Bounds on the magnetization curve of the spin-1 Heisenberg antiferromagnet on the J₁–J₂ kagome lattice, J = (1, 2/3)

Spins 1 sit on the infinite J₁–J₂ kagome lattice. Its 2D cell has three sites (A1 to A3), and A2(1,−1) is A2 shifted by (1,−1) cells. Each cell's twelve bonds form two symmetry classes:
class 1, J₁ = 1: A1–A2, A1–A2(1,−1), A1–A3, A1–A3(0,−1), A2–A3, A2–A3(−1,0) (first neighbours, making a connected net)
class 2, J₂ = 2/3: A1–A2(1,0), A1–A2(0,−1), A1–A3(−1,0), A1–A3(1,−1), A2–A3(0,−1), A2–A3(−1,1) (second neighbours, making separate nets)
H = Σ J Sᵢ·Sⱼ − h Σ Sᶻᵢ counts each bond once, with ħ = 1. Bound the ground-state energy per site e at every h ≥ 0, and the field h* at which all spins become polarized.

Decimal bounds and ranges are rounded outwards (lower ends down, upper ends up). Gaps and the trial energy's size come from the rounded bounds.

Let c₁, c₂ be the mean of ⟨S·S⟩ over each class, and m that of ⟨Sᶻ⟩. Then e = 2c₁ + (4/3)c₂ − hm. A piece with total spin T has Tᶻ ≤ T, so any rising line under its levels, plotted against T, is an operator inequality in Tᶻ. Averaged over the piece's symmetry copies, it holds for these means in any state. S₁, S₂, … are a piece's spins as listed, and a sum of spins shares its letter with its quantum number.

The bond A1–A2 has levels −2, −1, 1 at T = 0, 1, 2, so c₁ ≥ max[−2, 2m − 2, 4m − 3].
The bond A1–A2(1,0) likewise gives c₂ ≥ max[−2, 2m − 2, 4m − 3].
(a) On the triangle {A1, A3, A2(1,0)}, T = S₁+S₂+S₃ gives S₁·S₂ + S₁·S₃ + S₂·S₃ = (1/2)T(T+1) − 3. Its lowest level for each T is −3, −2, 0, 3 at T = 0, 1, 2, 3, and Tᶻ averages to 3m. So
  2c₁ + c₂ ≥ max[−3, 3m − 3, 6m − 4, 9m − 6].
(b) The triangle {A1, A2(1,0), A3(1,−1)} has the levels of (a), and Tᶻ averages to 3m. So
  3c₂ ≥ max[−3, 3m − 3, 6m − 4, 9m − 6].
(c) On the 5-site piece {A1, A2, A3, A3(−1,0), A3(0,−1)}, K = S₁+S₂, L = S₃+S₄+S₅ and T = K+L give K·L + 2S₁·S₂ = (1/2)T(T+1) − (1/2)L(L+1) + (1/2)K(K+1) − 4. Its lowest level for each T is −4, −6, −6, −4, 1, 8 at T = 0, 1, 2, 3, 4, 5, and Tᶻ averages to 5m. So
  6c₁ + 2c₂ ≥ max[−6, 10m − 10, 25m − 19, 35m − 27].

Minimizing e under these, with c₁ ≤ 1, c₂ ≤ 1 and |m| ≤ 1, gives a broken line:
h | optimal c₁, c₂ | optimal m | e ≥
0 to 2/3 | −2/3, −1 | 0 | −8/3
2/3 to 10/3 | −3/4, −3/4 | 1/4 | −5/2 − (1/4)h
10/3 to 20/3 | −2/3, −2/3 | 1/3 | −20/9 − (1/3)h
20/3 to 10 | 0, 0 | 2/3 | −(2/3)h
above 10 | 1, 1 | 1 | 10/3 − h
As e is concave in h, and its slope is at least −1, only the corners need proof, each by a positive combination of the inequalities:
  h = 0: e = (2/3)c₂ + (2/3)(3c₁ + c₂) ≥ −2/3 − 2 = −8/3
  h = 2/3: e = (2/3)(c₂ − m) + (2/3)(3c₁ + c₂) ≥ −2/3 − 2 = −8/3
  h = 10/3: e = (2c₁ + c₂ − 3m) + (1/3)(c₂ − m) ≥ −3 − 1/3 = −10/3
  h = 20/3: e = (2c₁ + c₂ − 6m) + (1/3)(c₂ − 2m) ≥ −4 − 4/9 = −40/9
  h = 10: e = (2c₁ + c₂ − 9m) + (1/3)(c₂ − 3m) ≥ −6 − 2/3 = −20/3

Trial states give upper bounds. In the cone state the spins have azimuth 0° at A1, 120° at A2, 240° at A3 in every cell, and one polar angle θ. So e ≤ −(5/3) sin²θ + (10/3) cos²θ − h cos θ, which is least at cos θ = (1/10)h, up to 1.
State 1 has all spins up: c₁ = 1, c₂ = 1 and m = 1, so e ≤ 10/3 − h.

The pieces are added one at a time below. Gaps are relative to 1.666, the size of the trial energy at h = 0. The last column is what the inequalities allow once e is at most the trial energy, before that is rounded.
h | e ≥ from bonds | with (a) | with (b) | with (c) | e ≤ | gap | m over its saturated value
0 | −6.667 | −3.667 | −3.334 | −2.667 | −1.666 (cone) | 60% | ≤ 0.42
2 | −6.667 | −3.667 | −3.334 | −3.000 | −1.866 (cone) | 68% | ≤ 0.56
4 | −6.667 | −3.778 | −3.556 | −3.556 | −2.466 (cone) | 65% | ≤ 0.70
6 | −6.667 | −4.445 | −4.223 | −4.223 | −3.466 (cone) | 45% | 0.15 to 0.80
8 | −7.334 | −5.445 | −5.334 | −5.334 | −4.866 (cone) | 28% | 0.32 to 0.90

Above h = 10 the lower bound equals the polarized state's energy, so h* ≤ 10. The cone is lower than that state up to h = 10. So h* = 10 exactly.